Magnetization curves of an Ising model on the tetragonal lattice of chains, with J₁, J₂, J₃′ and J₄

The infinite tetragonal lattice of chains consists of the integer points (x, y, z), with metric R² = 3x² + 3y² + z². Each site has a spin σ = ±1, and H = Σ J σᵢσⱼ, counting each pair once, with couplings labelled by symmetry class.

class | R² | example | pairs per site
1 | 1 | (0,0,0) to (0,0,1) | 1
2 | 3 | (0,0,0) to (1,0,0) | 2
3′ | 4 | (0,0,0) to (0,0,2), Δz = ±2 | 1
4 | 6 | (0,0,0) to (1,1,0) | 2

Bound the least energy per site E₀ at each magnetization M from 0 to 1, for (J₁, J₂, J₃′, J₄) = (4, −4, 1, 3), (5, 3, 3, −2), (2, 1, 1, 1), (4, 2, 1, 1) and (8, 4, −1, 4).

With spatial averages M = ⟨σ⟩ and C = ⟨σᵢσⱼ⟩, the energy per site is E = J₁C₁ + 2J₂C₂ + J₃′C₃′ + 2J₄C₄. An inequality that holds in every state of a small cluster can be averaged over all the cluster's symmetry images. That makes it a linear constraint on these moments in any configuration, periodic or not. Below, a, b, c, … are the values on a cluster's sites, in order, and brackets give the classes of their pairs. Coexisting domains of two structures attain the chord between their points (M, E). Kanamori's method proves a chord to be E₀ by writing E minus the chord as a sum of nonnegative terms.

For (4, −4, 1, 3), E = 4C₁ − 8C₂ + C₃′ + 6C₄. A search of periodic cells suggests these structures, with moments (M, C₁, C₂, C₃′, C₄):
I: σ = −1 only where y + z ≡ 0 mod 2 (2-site cell); (0, −1, 0, 1, −1); E = −9
II: σ = −1 only where y − z ≡ 0 mod 3 (3-site cell); (1/3, −1/3, 1/3, −1/3, −1/3); E = −19/3
III: σ = +1 everywhere; (1, 1, 1, 1, 1); E = 3

On the pair a (0,0,0), b (1,1,0) [in class 4], L₁ = ⟨(1−a)(1−b)⟩ = 1 − 2M + C₄ ≥ 0.
On (0,0,0), (0,0,1) [in class 1], L₂ = ⟨(1−a)(1−b)⟩ = 1 − 2M + C₁ ≥ 0.
On the right triangle a (0,0,0), b (1,0,0), c (0,1,0) [ab, ac in class 2; bc in 4], ⟨(b+c−a)²⟩ = 3 − 4C₂ + 2C₄ ≥ 1, as the sum is odd, so L₃ = 1 − 2C₂ + C₄ ≥ 0.
On (0,0,0), (0,0,1), (0,0,2) [ab, bc in 1; ac in 3′], (a+b+c)² ≥ 1 gives L₄ = 1 + 2C₁ + C₃′ ≥ 0.
Chord I–II is exact, as E − (8M − 9) = 2L₁ + 2L₂ + 4L₃ + L₄ ≥ 0.
On (0,0,0), (0,0,2) [in class 3′], L₅ = ⟨(1−a)(1−b)⟩ = 1 − 2M + C₃′ ≥ 0.
Chord II–III is exact, as E − (14M − 11) = 2L₁ + 4L₂ + 4L₃ + L₅ ≥ 0.

So in a field, with energy E − hM, M = 0 for 0 < h < 8, M = 1/3 for 8 < h < 14 and M = 1 for h > 14. A linear program at fixed M also bounds E₀, starting from the range that the one-site moment leaves each term alone (Fréchet's inequalities). The table gives its bound at the M of I and II as larger clusters are admitted, and the worst gap there, relative to the 9 by which I beats a random arrangement with the same M, which has E = 0.

M | 0 | 1/3 | gap
each term alone (Fréchet) | −19 | −35/3 | 111%
plus L on ≤ 3 sites | −9 | −19/3 | 0

For (5, 3, 3, −2), E = 5C₁ + 6C₂ + 3C₃′ − 4C₄. The candidates are:
IV: σ = −1 only where 2x + 2y + z ≡ 0, 1 mod 4 (4-site cell); (0, 0, −1, −1, 1); E = −13
V: σ = −1 only where 3x + 3y + 2z ≡ 0, 1 mod 6 (6-site cell); (1/3, −1/3, −1/3, −1/3, 1); E = −26/3
III: M = 1, E = 10

On (0,0,0), (1,0,0) [in class 2], L₆ = ⟨(1−a)(1−b)⟩ = 1 − 2M + C₂ ≥ 0.
Chord IV–V is exact, as E − (13M − 13) = (5/2)L₄ + (1/2)L₅ + 6L₆ + 4(1 − C₄) ≥ 0.
Chord V–III is exact, as E − (28M − 18) = 5L₂ + 3L₅ + 6L₆ + 4(1 − C₄) ≥ 0.
So M = 0 for 0 < h < 13, M = 1/3 for 13 < h < 28 and M = 1 for h > 28. At M = 0 the linear program's bound, with Fréchet's inequalities always kept, drops from −13 to −18 without L₄. No other single L matters there.

For (2, 1, 1, 1), E = 2C₁ + 2C₂ + C₃′ + 2C₄. The candidates are:
I: M = 0, E = −3
VI: σ = −1 only where x + 3y + 2z ≡ 0, 1 mod 6 (6-site cell); (1/3, −1/3, 0, −1/3, −1/3); E = −5/3
VII: σ = −1 only where x + 2y − z ≡ 0 mod 4 (4-site cell); (1/2, 0, 0, 0, 0); E = 0
III: M = 1, E = 7

On the square a (0,0,0), b (1,0,0), c (0,1,0), d (1,1,0) [ab, ac, bd, cd in 2; ad, bc in 4], ⟨(a+b+c+d−1)²⟩ = 5 − 8M + 8C₂ + 4C₄ ≥ 1, so L₇ = 1 − 2M + 2C₂ + C₄ ≥ 0.
Chord I–VI is exact, as E − (4M − 3) = L₁ + L₄ + L₇ ≥ 0.
Chord VI–VII is exact, as E − (10M − 5) = L₁ + 2L₂ + L₅ + L₇ ≥ 0.
Chord VII–III is exact, as E − (14M − 7) = 2L₁ + 2L₂ + L₅ + 2L₆ ≥ 0.
So M = 0 for 0 < h < 4, M = 1/3 for 4 < h < 10, M = 1/2 for 10 < h < 14 and M = 1 for h > 14. At M = 0 the linear program's bound drops from −3 to −5 without L₄ and −5 without L₇. No other single L matters there.

For (4, 2, 1, 1), E = 4C₁ + 4C₂ + C₃′ + 2C₄. The candidates are:
VIII: σ = −1 only where x + y + z ≡ 0 mod 2 (2-site cell); (0, −1, −1, 1, 1); E = −5
IX: σ = −1 only where x + y − z ≡ 0 mod 3 (3-site cell); (1/3, −1/3, −1/3, −1/3, 1/3); E = −7/3
VII: M = 1/2, E = 0
III: M = 1, E = 11

Chord VIII–IX is exact, as E − (8M − 5) = 2L₂ + L₄ + 2L₇ ≥ 0.
Chord IX–VII is exact, as E − (14M − 7) = 4L₂ + L₅ + 2L₇ ≥ 0.
Chord VII–III is exact, as E − (22M − 11) = 2L₁ + 4L₂ + L₅ + 4L₆ ≥ 0.
So M = 0 for 0 < h < 8, M = 1/3 for 8 < h < 14, M = 1/2 for 14 < h < 22 and M = 1 for h > 22. At M = 0 the linear program's bound drops from −5 to −7 without L₄ and −9 without L₇. No other single L matters there.

For (8, 4, −1, 4), E = 8C₁ + 8C₂ − C₃′ + 8C₄. The candidates are:
I: M = 0, E = −17
X: σ = −1 only at (0,0,0), with periods (0,0,2), (1,1,1), (1,−1,1) (4-site cell); (1/2, 0, 0, 1, 0); E = −1
III: M = 1, E = 23

Chord I–X is exact, as E − (32M − 17) = 4L₁ + 8L₂ + 4L₇ + (1 − C₃′) ≥ 0.
Chord X–III is exact, as E − (48M − 25) = 8L₁ + 8L₂ + 8L₆ + (1 − C₃′) ≥ 0.
So M = 0 for 0 < h < 32, M = 1/2 for 32 < h < 48 and M = 1 for h > 48. At M = 0 the linear program's bound drops from −17 to −25 without L₇. No other single L matters there.

The searches whose results were kept took 0.01 s, with candidate clusters and inequalities already listed.